Frustrating spins 5/2 on a 6-site fragment of the square lattice

All 6 sites have spin s = 5/2. H = Σ J Sᵢ·Sⱼ over 6 bonds:
J = 1 on 2–4, 3–4, 4–5, 4–6
J = −1 on 1–3
J = x on 1–2
As x rises from 0, bound the first point x* at which the ground state's total spin changes.

Bounds are rounded outwards (lower ones down, upper ones up), and the intercepts and slopes of the states' lines are rounded up. Percentages come from the printed bounds.

Write H = A + xB. For x ≤ 0, Lieb–Mattis applies to the sublattices {1,2,3,5,6} and {4}, of spins 5×5/2 = 25/2 and 5/2, so S = 10. Let E be the lowest energy with S = 10, and F that of the other 15 sectors. Certified diagonalization (0.6 s) gives, at x = 0:
S | multiplets | energy ≥ | slope ⟨B⟩ ≤
6 | 505 | −28.416 | −3.074
7 | 405 | −29.746 | −1.328
8 | 300 | −31.061 | 0.789
9 | 204 | −32.356 | 3.277
10 | 126 | −33.632 | 6.133
11 | 70 | −25.076 | 6.072
12 | 35 | −15.569 | 6.060
13 | 15 | −5.101 | 6.090
The 8 sectors left out have energy ≥ −27.074.

Split B into solvable pieces:
  S₁·S₂ ≥ −(5/2)×(5/2 + 1) = −8.75
So B ≥ −8.75. By Weyl, F ≥ −32.356 − 8.75x while E's state at x = 0 gives E ≤ −33.631 + 6.133x, so x* ≥ 1.275/14.883 ≥ 0.0856.

E and F are concave, so they lie above their chords and below their states' lines ⟨A⟩ + x⟨B⟩. The spin holds while one of E's lines is under F's chords, and has changed once one of F's lines is under E's chords. A coarse scan first finds the spin changed at x = 0.5, so start there.
x = 0.5: E ≥ −30.585 with line −33.606 + 6.043x, and F ≥ −31.578 (S = 8) with line −30.547 − 2.06x.
  −33.606 + 6.043x minus F's chord is −1.25 at 0 and 0.9935 at 0.5, so x* ≥ 0.5×1.25/2.2435 ≥ 0.278.
  −30.547 − 2.06x minus E's chord is 3.085 at 0 and −0.992 at 0.5, so x* ≤ 0.5×3.085/4.077 ≤ 0.379.
x = 0.3: E ≥ −31.799 with line −33.624 + 6.088x, and F ≥ −31.645 (S = 9) with line −32.176 + 1.774x.
  [0, 0.3] is safe: at worst, at 0.3, −31.797 < −31.645.
  −33.624 + 6.088x minus F's chord is −0.1526 at 0.3 and 0.998 at 0.5, so x* ≥ 0.3 + 0.2×0.1526/1.1506 ≥ 0.3265.
  −32.176 + 1.774x minus E's chord is 0.1552 at 0.3 and −0.704 at 0.5, so x* ≤ 0.3 + 0.2×0.1552/0.8592 ≤ 0.3362.
x = 0.34: E ≥ −31.555 with line −33.6221 + 6.08x, and F ≥ −31.5753 (S = 9) with line −32.1472 + 1.6823x.
  −33.6221 + 6.08x minus F's chord is −0.1531 at 0.3 and 0.0204 at 0.34, so x* ≥ 0.3 + 0.04×0.1531/0.1735 ≥ 0.3352.
  −32.1472 + 1.6823x minus E's chord is 0.15649 at 0.3 and −0.020218 at 0.34, so x* ≤ 0.3 + 0.04×0.15649/0.176708 ≤ 0.3355.

So 0.3352 ≤ x* ≤ 0.3355. The width is 0.089% of the lower end, and Weyl's bound reached 26% of that end. To first order in x, S = 9 would cross at (−32.356 + 33.632)/(6.133 − 3.277) ≈ 0.447. Classical spins start to cant near 0.333. Further diagonalization finds a ground state with S = 9 at x = 0.337; S = 8 at x = 0.5; S = 6 at x = 1 and 1.5; S = 5 at x = 2, 3, 5 and 10.